Delsarte–Yudin and Cohn–Woo three-point bounds for 17 particles on the sphere S² with the logarithmic repulsion −ln r

N = 17 classical particles lie on the unit sphere in ℝ³, and r is the chord between two. The energy E sums −ln r over all 136 pairs, and E₀ is its minimum.

Bounds are rounded outwards (lower ones down, upper ones up). The percentages that pairs and triples leave or close come from the printed bounds.

With t = x·y = 1 − r²/2, a pair has f(t) = −½ ln(2 − 2t). The zonal polynomials of S² are P₁ = t, P₂ = (3t² − 1)/2, P₃ = (5t³ − 3t)/2, P₄ = (35t⁴ − 30t² + 3)/8, P₅ = (63t⁵ − 70t³ + 15t)/8, P₆ = (231t⁶ − 315t⁴ + 105t² − 5)/16, … By the addition theorem, each structure factor S_k = 1 + (2/17) Σ_pairs P_k(t) is a sum of squares. For h = Σ c_k P_k,
E = 144.5 c₀ − 8.5 h(1) + Σ_pairs (f − h) + 8.5 Σ_(k≥1) c_k S_k,
so E₀ ≥ 144.5 c₀ − 8.5 h(1) if h ≤ f and c₁, c₂, … ≥ 0.

Where should h touch f? The uniform moments are ⟨t^j⟩ = 0, 1/3, 0, 1/5, 0, 1/7, 0, … If S₁ to S_m vanished, a particle's 16 partners would have Σ t^j = 17⟨t^j⟩ − 1 = −1, 14/3, −1, 12/5, −1, 10/7, −1, … up to j = m. Rule m, the Gauss or Radau quadrature for these sums, puts w partners at each root t of a polynomial. As f's derivatives are nonnegative, its Hermite interpolant there is an h ≤ f. Each has c_k ≥ 0, and proves E₀ ≥ 8.5 Σ w f. The last column is the rule's own 1 + Σ w P_(m+1)(t), which no real configuration can make negative. All entries are calculated from the unrounded t and w.
m | polynomial | t (w) | f(t) | lower bound | S_(m+1)
1 | 16t + 1 | −1/16 (16) | −0.3769 | −51.3 | −6.9
2 | (t + 1)(45t − 11) | −1 (3.95), 0.244 (12.05) | −0.6931, −0.2064 | −44.41 | −6.9
3 | 39t² + 6t − 11 | −0.614 (7.78), 0.460 (8.22) | −0.5858, −0.03875 | −41.47 | −4.1
4 | (t + 1)(55t² − 10t − 11) | −1 (1.68), −0.365 (7.84), 0.547 (6.48) | −0.6931, −0.5023, 0.04966 | −40.646 | −3.2
5 | 40t³ + 15t² − 18t − 3 | −0.814 (3.91), −0.155 (6.68), 0.594 (5.41) | −0.6445, −0.4186, 0.1046 | −40.3545 | −0.70
6 | (t + 1)(175t³ + 45t² − 75t − 9) | −1 (0.53), −0.742 (3.92), −0.116 (6.28), 3/5 (5.27) | −0.6931, −0.6240, −0.4013, 0.1116 | −40.3314 | 3.6
At m = 7, 35t⁴ + 140t³ + 30t² − 60t − 9 has a root outside (−1, 1). Rule 6 has S₈ = 4.5, S₉ = −2.5, S₁₀ = 0.65, S₁₁ = 0.44, S₁₂ = 0.89. Imposing S_k ≥ 0 up to k = 22 gives −40.3226.

For an explicit h of degree 5, round the nodes to −0.8, −0.8, −0.2, −0.2, 0.6, 0.6 (doubled where h is tangent). Calculated unrounded and shown to 6 decimals, f's divided differences are
order 0: −0.640467, −0.640467, −0.437734, −0.437734, 0.111572, 0.111572
order 1: 0.277778, 0.337888, 0.416667, 0.686633, 1.25
order 2: 0.100183, 0.131298, 0.337458, 0.704209
order 3: 0.051859, 0.147256, 0.45844
order 4: 0.068141, 0.222274
order 5: 0.110095
h = −0.640467 + 0.277778(t + 0.8) + 0.100183(t + 0.8)² + 0.051859(t + 0.8)²(t + 0.2) + 0.068141(t + 0.8)²(t + 0.2)² + 0.110095(t + 0.8)²(t + 0.2)²(t − 0.6)
= −0.347436 + 0.491341t + 0.231511t² + 0.201352t³ + 0.222274t⁴ + 0.110095t⁵
= −0.225811 + 0.659336 P₁ + 0.281354 P₂ + 0.129472 P₃ + 0.050805 P₄ + 0.01398 P₅.
Here f − h = (t + 0.8)²(t + 0.2)²(t − 0.6)² f⁽⁶⁾(ξ)/720 ≥ 0, h(1) = 0.909136 and E₀ ≥ −40.358.

Could real particles follow rule 6? Call its shells A, B, C, D. The polynomials ℓ_a = Σ ℓ_ak P_k that are 1 on shell a and 0 on the others are −0.0938 − 0.4688 P₁ − 0.4688 P₂ − 1.0938 P₃, 0.4723 + 0.213 P₁ + 1.5837 P₂ + 1.843 P₃, 0.1626 − 0.7487 P₁ − 1.921 P₂ − 1.0097 P₃, 0.4588 + 1.0045 P₁ + 0.8061 P₂ + 0.2604 P₃. Sums of their products would be uniform averages, so a pair in shell c, at t, would carry 17 Σ ℓ_ak ℓ_bk P_k(t)/n_k − ℓ_a(1)δ_bc − ℓ_b(1)δ_ac triangles with the other sides a and b, where n_k = 1, 3, 5, 7 counts harmonics. The table uses the unrounded t and ℓ, and takes each triangle on one of its sides.
ab on c | Gram determinant | count
AA on A | −4 | 0.996
AB on A | −3.033 | −1.928
AC on A | −1.245 | 1.649
AD on A | −0.16 | −1.186
BB on A | −2.2 | 3.814
BC on A | −0.735 | −3.615
BD on A | −0.02 | 5.646
CC on A | −0.053 | 7.344
CD on A | −0.235 | 0.904
DD on A | −1.44 | −0.094
BB on B | −1.465 | −1.086
BC on B | −0.24 | 1.713
BD on B | 0.2 | 1.773
CC on B | 0.404 | 2.4
CD on B | 0.18 | 2.659
DD on B | −0.804 | 0.072
CC on C | 0.957 | 1.514
CD on C | 0.629 | 1.65
DD on C | 0.183 | 1.886
DD on D | 0.352 | 1.979
The count is negative for AB on A, AD on A, BC on A, DD on A and BB on B. The count is positive, although a negative determinant forbids the triangle, for AA on A, AC on A, BB on A, BD on A, CC on A, CD on A, BC on B and DD on B.

For three distinct particles x, y, z let u = x·y, v = x·z, p = y·z − uv and q = (1 − u²)(1 − v²). The zonal polynomials of the azimuths about x become Q₀ = 1, Q₁ = p, Q₂ = 2p² − q, Q₃ = 4p³ − 3pq, Q₄ = 8p⁴ − 8p²q + q², Q₅ = 16p⁵ − 20p³q + 5pq², … Averaged over triples, M_k[i, j] = 15⟨u^i v^j Q_k⟩ + ⟨u^(i+j) (1 − u²)^k⟩ is positive semidefinite, by the same addition theorem, and the Gram determinant requires q ≥ p². A semidefinite program adds this up to total degree D, and interval arithmetic verifies its bound.
D | moments | nearest shells t (w) with w > 0.06, uncertified | lower bound | seconds
12 | 101 | …, −0.58 (0.4), −0.23 (4), 0.01 (2.7), 0.59 (3.6), 0.63 (1.6) | −40.3173 | 0.98
14 | 146 | …, −0.22 (2.7), −0.02 (3), 0.43 (0.5), 0.59 (3.6), 0.65 (1.3) | −40.3026 | 4.4
16 | 203 | …, −0.22 (3.2), −0.01 (2.8), 0.5 (1.2), 0.62 (3.9), 0.69 (0.2) | −40.2974 | 14

The best of 1000 numerical descents has, numerically, the point group D5h, 3 kinds of site (10 + 5 + 2) and the Delaunay coordinations 5 (×12), 6 (×5). Its pairs lie at t = −1 (×1), −0.880 (×10), −0.809 (×5), −0.794 (×10), −0.608 (×10), −0.245 (×20), −0.174 (×10), −0.141 (×10), 0 (×10), 0.261 (×5), 0.309 (×5), 0.564 (×10), 0.608 (×10), 0.643 (×20), where f = −0.6931, −0.6621, −0.6430, −0.6388, −0.5840, −0.4563, −0.4269, −0.4125, −0.3466, −0.1950, −0.1618, 0.06869, 0.1213, 0.1677 (at the unrounded t). Its verified energy gives −40.2974 ≤ E₀ ≤ −40.2730. Random positions average −26.27, so the correlation energy (the amount that the upper bound saves) is 14.00. Pairs alone leave 0.35% of the correlation energy. Triples close 10.7% of that at D = 12, 40.3% at D = 14 and 50.8% at D = 16, leaving 0.17%.

At D = 14 the gain over pairs (uncertified) falls to 6% without M₁, 53% without M₂, 57% without M₃, 88% without M₄ and 82% without M₅. It stays above 95% without any one of q ≥ p² and M₀. These tests don't cover the other constraints. At D = 16, S₁ to S₁₀ are 0, 0.00025, 0.00064, 0.0014, 0.0020, 0.20, 4.1, 1.9, 0.19, 0.10 in the relaxed optimum (where 0 means under 10⁻⁴) and 0, 9.0×10⁻⁵, 0, 0.0039, 0.098, 0.23, 3.8, 1.9, 0.00045, 0.88 in the trial. On the trial, the certificate's slack comes from penalized triangles (47%), M₄ (27%), M₀ (9%) and smaller terms (17%). No pair's slack can exceed the gap, so interval bounds on it show that a ground state has every r ≥ 0.39.